Which solvable potential comes closest to the Hellmann pseudopotential?

In the continuum in three dimensions, H = −½∇² + V(r) in atomic units, with V(r) = −1/r + 5e^(−r)/r. With n radial nodes, bound the levels (n = 1, ℓ = 0), (n = 0, ℓ = 2), (n = 1, ℓ = 1) and (n = 2, ℓ = 0) by pointwise comparison with solvable potentials. Errors, in brackets, are relative to the binding energy.

Bounds are rounded outwards (lower ones down, upper ones up). Errors and the gap come from the printed numbers.

Let U be V plus the centrifugal term. If U − W ≥ c everywhere, min–max puts each level above c plus W's level, and U − W ≤ c puts it below. Each c is proved in interval arithmetic, for rounded parameters. Only some of the forms tried are listed. On each side the last is the best, leaving aside any that barely improves on a simpler one. Errors are measured from the middle of the node count's interval.

For n = 1, ℓ = 0, U = −1/r + 5e^(−r)/r, and a validated node count gives −0.06034 < E < −0.06033.
- The Morse form, W = ½[α²b²(e^(−2α(r − s)) − 2e^(−α(r − s)))], has the level ½[−α²(b − n − ½)²] if b > n + ½, on the whole line, which only lowers it. With α = 0.34, s = 3.39 and b = 1.85: W = 0.1978205[e^(−0.68(r − 3.39)) − 2e^(−0.34(r − 3.39))] and U − W ≥ −0.06286, tightest at r ≈ 2.6 and 12. Adding ½[−(0.34·0.35)²] ≈ −0.00708 gives E ≥ −0.0700 (16%).
- The pseudoharmonic form, W = ½[s(s − 1)/r² + b²r²], has the level ½[b(4n + 2s + 1)]. With s = 2.06 and b = 0.0134: W = 1.0918/r² + 0.00008978r² and U − W ≤ −0.08796, tightest at r ≈ 18. Adding ½[0.0134·9.12] ≈ 0.06110 gives E ≤ −0.0268 (56%).
- The Kratzer form, W = ½[s(s − 1)/r² − b/r], has the level ½[−b²/(2n + 2s)²]. With s = 2.7 and b = 2.85: W = 2.295/r² − 1.425/r and U − W ≤ 0.01969, tightest at r ≈ 11. Adding ½[−(2.85/7.4)²] ≈ −0.07416 gives E ≤ −0.0544 (9.8%).
The gap is 26%. This is how far the two best curves lie from U:
r | 2.5 | 8.5 | 12 | 17 | 22
probability inside r | 2% | 15% | 45% | 86% | 98%
Morse, below | 0.0001 | 0.0088 | 0.0001 | 0.0079 | 0.0181
Kratzer, above | 0.0527 | 0.0013 | 0.0002 | 0.0026 | 0.0051

For n = 0, ℓ = 2, U = −1/r + 5e^(−r)/r + 3/r², and a validated node count gives −0.05391 < E < −0.05390.
- Morse, with α = 0.26, s = 6.61 and b = 1.04: W = 0.03655808[e^(−0.52(r − 6.61)) − 2e^(−0.26(r − 6.61))] and U − W ≥ −0.04672, tightest at r ≈ 5.2 and 12. Adding ½[−(0.26·0.54)²] ≈ −0.00986 gives E ≥ −0.0566 (5.0%).
- Coulomb, with s = 3 and b = 1.99: W = 3/r² − 0.995/r and U − W ≥ −0.00049, tightest at r ≈ 9.3. Adding ½[−(1.99/6)²] ≈ −0.05500 gives E ≥ −0.0555 (3.0%).
- Kratzer, with s = 3.8 and b = 2.9: W = 5.32/r² − 1.45/r and U − W ≤ 0.02184, tightest at r ≈ 1.3 and 10. Adding ½[−(2.9/7.6)²] ≈ −0.07280 gives E ≤ −0.0509 (5.6%).

For n = 1, ℓ = 1, U = −1/r + 5e^(−r)/r + 1/r², and a validated node count gives −0.04591 < E < −0.04590.
- Coulomb, with s = 2 and b = 1.99: W = 1/r² − 0.995/r and U − W ≥ −0.00049, tightest at r ≈ 9.3. Adding ½[−(1.99/6)²] ≈ −0.05500 gives E ≥ −0.0555 (21%).
- Morse, with α = 0.27, s = 4.5 and b = 1.86: W = 0.12610242[e^(−0.54(r − 4.5)) − 2e^(−0.27(r − 4.5))] and U − W ≥ −0.04786, tightest at r ≈ 3.3 and 15. Adding ½[−(0.27·0.36)²] ≈ −0.00472 gives E ≥ −0.0526 (15%).
- The Pöschl–Teller form, W = ½[α²s(s − 1)/sinh²(αr) − α²b(b + 1) sech²(αr)], has the level ½[−α²(b − s − 2n)²] if b > s + 2n. With α = 0.13, s = 1.94 and b = 4.69: W = 0.01540942/sinh²(0.13r) − 0.225497545 sech²(0.13r) and U − W ≥ −0.04602, tightest at r ≈ 3.4 and 15. Adding ½[−(0.13·0.75)²] ≈ −0.00475 gives E ≥ −0.0508 (11%).
- Pseudoharmonic, with s = 2.6 and b = 0.00914: W = 2.08/r² + 0.0000417698r² and U − W ≤ −0.06757, tightest at r ≈ 24. Adding ½[0.00914·10.2] ≈ 0.04661 gives E ≤ −0.0209 (54%).
- Pöschl–Teller, with α = 0.048, s = 2.61 and b = 9.37: W = 0.0048408192/sinh²(0.048r) − 0.1119362688 sech²(0.048r) and U − W ≤ 0.00005, tightest at r ≈ 17 and ∞. Adding ½[−(0.048·4.76)²] ≈ −0.02610 gives E ≤ −0.0260 (43%).
- Kratzer, with s = 3.07 and b = 2.64: W = 3.17745/r² − 1.32/r and U − W ≤ 0.01176, tightest at r ≈ 14. Adding ½[−(2.64/8.14)²] ≈ −0.05259 gives E ≤ −0.0408 (11%).

For n = 2, ℓ = 0, U = −1/r + 5e^(−r)/r, and a validated node count gives −0.03330 < E < −0.03329.
- Coulomb, with s = 1 and b = 1.99: W = −0.995/r and U − W ≥ −0.00049, tightest at r ≈ 9.3. Adding ½[−(1.99/6)²] ≈ −0.05500 gives E ≥ −0.0555 (67%).
- Pöschl–Teller, with α = 0.11, s = 1 and b = 5.79: W = −0.237850305 sech²(0.11r) and U − W ≥ −0.03861, tightest at r ≈ 3.2 and 20. Adding ½[−(0.11·0.79)²] ≈ −0.00378 gives E ≥ −0.0424 (27%).
- Pseudoharmonic, with s = 2.05 and b = 0.00396: W = 1.07625/r² + 0.0000078408r² and U − W ≤ −0.0382, tightest at r ≈ 41. Adding ½[0.00396·13.1] ≈ 0.02594 gives E ≤ −0.0122 (63%).
- Pöschl–Teller, with α = 0.028, s = 2.05 and b = 12.4: W = 0.00084378/sinh²(0.028r) − 0.06513472 sech²(0.028r) and U − W ≤ 0.00036, tightest at r ≈ 28 and ∞. Adding ½[−(0.028·6.35)²] ≈ −0.01581 gives E ≤ −0.0154 (54%).
- Kratzer, with s = 2.59 and b = 2.42: W = 2.05905/r² − 1.21/r and U − W ≤ 0.00536, tightest at r ≈ 20. Adding ½[−(2.42/9.18)²] ≈ −0.03475 gives E ≤ −0.0293 (12%).

By these comparisons, the step from (n = 1, ℓ = 0) up to (n = 0, ℓ = 2) is between −0.002 and 0.020, which leaves their order open.